Barta bounds for the 3sσ level of OH⁸⁺ at R = 2

An electron in ℝ³ has H = −½Δ − 8/r_A − 1/r_B in atomic units, with A and B fixed 2 apart. With ξ = (r_A+r_B)/2 and η = (r_B−r_A)/2, 3sσ is f(ξ)g(η), where f has 2 nodes and g has no node. We enclose its energy E without any integral.

Bounds are rounded outwards (lower ones down, upper ones up). Gaps come from the printed bounds.

For E = −(1/2)p², 2r_Ar_B(H−E) acts on fg as the sum of
X = −(ξ²−1)∂² − 2ξ∂ + p²(ξ²−1) − 18ξ and Y = −(1−η²)∂² + 2η∂ + p²(1−η²) − 14η.
X's third eigenvalue α and Y's lowest β grow with p and cancel at 3sσ, so α + β ≥ 0 at some p proves E ≥ −(1/2)p². Barta's inequality, applied between the nodes, keeps them within the ranges of Xf/f and Yg/g for trial functions with the right numbers of nodes. These ratios have poles unless Xf and Yg vanish at the nodes.

From below, take p = 2.79, t = (ξ−1)/(ξ+1) in [0,1), and f = (ξ+1)^(2.23) e^(−2.79ξ)h(t). Then Xf/f has the term (5.58×3.23 − 18)ξ ≥ 0.0234, and the rest is −14.6734 − 4.9729t − [t(1−t)²h″ + (1 − 8.7t − 3.46t²)h′]/h. Put h = (t−0.056)(t−0.254)exp(∫v dt) with v ≈ 0.0221 − 0.0148t, which makes Xf vanish at 0.056 and 0.254. That makes the rest
7.0986 + 0.3753t − 0.2783t² + 0.0208t³ + 0.0011t⁴ − 0.0002t⁵,
whose turning and end values are 7.0986 at t = 0, 7.2326 at 0.74 and 7.2172 at 1. Adding the ξ term's 0.0234, α ≥ 7.122.
Put g = exp(∫v dη) with v = 3.9 − 0.61η + 0.16η². Then Yg/g = 7.7841 − 14η − 7.7841η² − (1−η²)(14.6 − 4.438η + 1.6201η² − 0.1952η³ + 0.0256η⁴) + 2η(3.9 − 0.61η + 0.16η²)
= −6.8159 − 1.762η + 3.9758η² − 3.9228η³ + 1.5945η⁴ − 0.1952η⁵ + 0.0256η⁶,
whose turning and end values are 4.6600 at η = −1, −7.0995 at 0.48, −7.0932 at 0.75 and −7.1000 at 1. So β ≥ −7.100, α + β ≥ 0.022, and E ≥ −(1/2)(2.79)² ≥ −3.893. Here and below, coefficients are shown rounded, but each step and value uses the exact ones.

From above, take p = 2.777, and f = (ξ+1)^(2.2409) e^(−2.777ξ)h(t). Then Xf/f has the term (5.554×3.2409 − 18)ξ ≤ −0.0000414, and the rest is −14.6869 − 5.0216t − [t(1−t)²h″ + (1 − 8.6262t − 3.4818t²)h′]/h. Put h = (t−0.05624)(t−0.25494)exp(∫v dt) with v ≈ 0.0035 + 0.0002t, which makes Xf vanish at 0.05624 and 0.25494. That makes the rest
7.0131 − 0.0037t + 0.0018t² − 0.0003t³ − (1×10⁻⁶)t⁴ − (4×10⁻⁸)t⁵,
which runs from 7.0131 at t = 0 to 7.0110 at 1. Adding the ξ term's −0.0000414, α ≤ 7.014.
Put g = exp(∫v dη) with v = 5.3023 − 3.5086η + 1.6977η². Then Yg/g = 7.7117 − 14η − 7.7117η² − (1−η²)(24.6058 − 33.8119η + 30.3137η² − 11.9131η³ + 2.8822η⁴) + 2η(5.3023 − 3.5086η + 1.6977η²)
= −16.8941 + 30.4165η − 20.4368η² − 18.5034η³ + 27.4315η⁴ − 11.9131η⁵ + 2.8822η⁶,
whose turning and end values are −7.0172 at η = −1, −33.9000 at −0.61, −7.0178 at 0.76, −7.0693 at 0.92 and −7.0172 at 1. So β ≤ −7.017, α + β ≤ −0.003, and E ≤ −(1/2)(2.777)² ≤ −3.855.

At p = 2.79, α's floor 7.122 becomes 1.01 with the node 0.056 at 0.046, −84.19 with the node 0.056 at 0.066, −37.15 with the node 0.254 at 0.244 and 5.01 with the node 0.254 at 0.264. At p = 2.79, β's floor −7.100 becomes −14.90 without the coefficient 3.9, −9.01 without the coefficient −0.61 and −7.42 without the coefficient 0.16. Without (ξ+1)^(2.23), Xf/f would fall like −12.42ξ and give no bound.

Tuning p, the nodes and the polynomials in the two exponents, of the listed degrees in t and η, gives these bounds on E. It starts from a fit to the finite-difference results below. The slack is how far the floors lie under α and β at the true p.
degrees | lower | upper | gap/(−E) | slack under α, β | time
2, 0 | −5.34 | −1.31 | 104% | 4×10⁻⁶, 7 | 90 ms
2, 1 | −3.89 | −2.73 | 30% | 4×10⁻⁶, 0.08 | 70 ms
3, 2 | −3.88 | −3.74 | 3.6% | <10⁻⁶, 0.01 | 90 ms
3, 3 | −3.874 | −3.856 | 0.46% | <10⁻⁶, 0.002 | 90 ms
4, 4 | −3.8732 | −3.8706 | 0.067% | <10⁻⁶, 0.0003 | 0.1 s
5, 6 | −3.87305 | −3.87292 | 0.0034% | <10⁻⁶, 3×10⁻⁵ | 0.1 s
6, 8 | −3.873067 | −3.873036 | 0.00080% | <10⁻⁶, 0.0001 | 0.2 s

Finite differences, uncertified, give E ≈ −3.87305 and α = −β ≈ 7.105, with f vanishing at t ≈ 0.056 and 0.254. At degree 3, the best Yg/g touches its floor at 0.56 (weight 0.18) and 0.92 (weight 0.82), the weights being the Lagrange multipliers of the search for the highest floor. As a distribution these have ⟨η⟩ = 0.86 and ⟨η²⟩ = 0.75, against the true 0.86 and 0.76.